Josephson array at offset charge 1/4 on the Shastry–Sutherland lattice: moment bootstrap

On the infinite Shastry–Sutherland lattice (a square lattice with orthogonal diagonals in every second square), each site has a phase θ and an integer charge n = −i∂/∂θ. A site has 4 square bonds and 1 diagonal bond. With ν = n − 1/4 and θ_ij = θ_i − θ_j,
H = ½ Σ ν_i² − 0.2 Σ_square cos θ_ij − 0.05 Σ_diagonal cos θ_ij.
Bound the ground-state energy per site, e.

Bounds and proved ranges are rounded outwards (lower ends down, upper ends up). Gaps come from the rounded bounds.

A first lower bound is an uncertainty relation. Let C + iS = 0.2 Σ_square exp i(θ − θ_j) + 0.05 exp i(θ − θ_diagonal) around a site, so that C² + S² ≤ 0.7225. For A = ν − i(0.6)S, A†A ≥ 0 reads ν² ≥ 0.6C − 0.36S². A site's energy is at least ½ν² − ½C ≥ 0.18C² − 0.2C − 0.13005, so e ≥ −0.186. Using instead ν² ≥ 1/16 and C ≤ 0.85 gives −0.39375.

Trial states give the upper bounds −0.0362 from a mean-field product with ⟨n⟩ = 0.21 and |⟨exp iθ⟩| = 0.66; −0.0420 from a product of clusters of 4 sites.

The bootstrap works with the moments of a large periodic lattice's ground state, which stays a ground state when averaged over the space group, complex conjugation and the global phase. Let 1 be a neighbour of site 0 across a square bond and 2 be a neighbour across a diagonal bond, with a prime for another such neighbour, and average over the choices. Products are Weyl-ordered. Then
e = ½⟨ν²⟩ − 0.4⟨cos(θ₀ − θ₁)⟩ − 0.025⟨cos(θ₀ − θ₂)⟩.
Minimizing this under constraints that the ground state obeys gives a lower bound. For any operators O, the matrix ⟨O†O′⟩ is positive (positivity), and ⟨[H, O]⟩ = 0 (stationarity). As no O can lower the energy, the matrix G(O, O′) = ½⟨O†[H, O′] + O′†[H, O]⟩ is positive too (stability). For example,
⟨[H, ν₀ exp i(θ₀ − θ₁)]⟩ = −0.1 − 0.3⟨cos(θ₁ − θ₁′)⟩ − 0.025⟨cos(θ₁ − θ₂)⟩ − ⟨ν₀ν₁ cos(θ₀ − θ₁)⟩ + ⟨ν₀² cos(θ₀ − θ₁)⟩ + 0.1⟨cos(2θ₀ − 2θ₁)⟩ + 0.3⟨cos(2θ₀ − θ₁ − θ₁′)⟩ + 0.025⟨cos(2θ₀ − θ₁ − θ₂)⟩ = 0
⟨[H, ν₀ exp i(θ₀ − θ₂)]⟩ = −0.025 − 0.4⟨cos(θ₁ − θ₂)⟩ − ⟨ν₀ν₂ cos(θ₀ − θ₂)⟩ + ⟨ν₀² cos(θ₀ − θ₂)⟩ + 0.025⟨cos(2θ₀ − 2θ₂)⟩ + 0.4⟨cos(2θ₀ − θ₁ − θ₂)⟩ = 0
G(exp(iθ), exp(iθ)) = 1/2 + ⟨ν⟩
G(exp(−iθ), exp(−iθ)) = 1/2 − ⟨ν⟩
G(exp i(θ₀ − θ₁), exp i(θ₀ − θ₁)) = 1

The first rung is positivity for the operators 1, ν₀, and ν_j and exp ±iθ_0j for the 5 neighbours j of site 0. Later rungs add stationarity and stability, which grow with the moments in use, and these groups of operators (not counting any that the first rung has):
phases (17 operators): exp iθ within two steps
far (45 operators): ν and exp iθ_ij on bonds with an end within one step
two-step (42 operators): exp iθ_ik for two-step paths ijk that contain site 0
doubles (70 operators): exp 2iθ_ij on bonds at site 0, and exp ±i(θ_ji + θ_jk) for paths ijk that contain site 0
kicks (64 operators): exp iθ_i times 1, ν_i, ν_j or exp iθ_ij, and adjoints, on the same bonds
currents (20 operators): ν_i exp ±iθ_ij there
integers: ⟨O†N(N − 1)O′⟩ is positive for phase factors O, as N = n₀ or n₀ + n_j is a whole number
Each dual certificate is checked in interval arithmetic. Its residual is controlled by a priori bounds from ⟨ν²⟩ ≤ 0.92, which holds because e is at most the energy of n = 0.

Each row keeps the earlier constraints. Where there was a choice, the first column shows the gap that each candidate would leave, and the best was taken. Gaps to −0.0420 are relative to the best trial state's gain over the state n = 0, which is 1/32 + 0.0420 ≈ 0.0733.
gap if added | added | moments | largest matrix | e ≥ | gap | seconds (other candidates excluded)
– | first rung | 34 | 17 | −0.1358 | 128% | 0.02
phases 128%, far 118%, two-step 104%, doubles 82%, kicks 72%, currents 72%, integers 126%, stationarity 128%, stability 128% | kicks | 148 | 32 | −0.0946 | 72% | 0.04
phases 72%, far 70%, two-step 70%, doubles 72%, currents 72%, integers 60%, stationarity 70%, stability 72% | integers | 238 | 32 | −0.0861 | 60% | 0.1
phases 60%, far 57%, two-step 58%, doubles 60%, currents 57%, stationarity 59%, stability 60% | currents | 248 | 37 | −0.0836 | 57% | 0.1
phases 57%, far 47%, two-step 44%, doubles 50%, stationarity 54%, stability 57% | two-step | 997 | 79 | −0.0739 | 44% | 0.8
phases 43%, far 41%, doubles 40%, stationarity 41%, stability 44% | doubles | 1941 | 149 | −0.0711 | 40% | 4
phases 40%, far 37%, stationarity 38%, stability 40% | far | 2559 | 188 | −0.0692 | 37% | 9
phases 37%, stationarity 35%, stability 37% | stationarity | 2559 | 188 | −0.0675 | 35% | 12
phases 35%, stability 35% | phases | 2559 | 188 | −0.0675 | 35% | 10
– | stability | 3252 | 188 | −0.0675 | 35% | 15
The last rung has 137 stationarity equations. Its gap is 49% without currents, 47% without integers, 38% without doubles, 38% without two-step, 38% without far, 37% without stationarity and still 35% without any one of kicks, phases or stability.

Some optimal moments of the first and last rungs follow. They are uncertified, and quantities at an optimum use their unrounded values. Extremizing a moment on the last rung, with the energy held below the best trial state's, proves a range for it. A dash marks a first-rung moment that isn't in e, or a range that wasn't calculated.
moment | first rung | last rung | proved range
⟨ν⟩ | – | −0.06 | −0.20 to 0.17
⟨ν²⟩ | 0.17 | 0.27 | 0.17 to 0.39
⟨cos(θ₀ − θ₁)⟩ | 0.52 | 0.48 | 0.30 to 0.56
⟨cos(θ₀ − θ₂)⟩ | 0.494 | 0.451 | –
⟨ν₀ν₁⟩ | – | −0.043 | –
⟨cos(2θ₀ − 2θ₁)⟩ | – | 0.050 | –
The mean charge ⟨n⟩ = ⟨ν⟩ + 1/4 is strictly between 0 and 1, which excludes a Mott insulator of integer filling. In all, −0.0675 ≤ e ≤ −0.0420. Fitted to the last rung's moments, the operator A ≈ ν₀ + 0.06 − 0.24i Σ_square sin θ_0j − 0.13i Σ_diagonal sin θ_0j + 0.052i Σ_square sin 2θ_0j + 0.029i Σ_diagonal sin 2θ_0j has ⟨A†A⟩ = 0.015 before rounding, against 0.27 for its first term alone, so its square is a nearly tight constraint.

With kicks, integers, currents, two-step and doubles added, at other Josephson couplings:
factor | e ≥ | trial state's e | ⟨ν⟩
1/4 | 0.02849 | 0.02874 | −0.2507 to −0.2447
1/2 | 0.0135 | 0.0215 | −0.27 to −0.04
2 | −0.312 | −0.272 | −0.28 to 0.28
4 | −0.901 | −0.856 | −0.30 to 0.30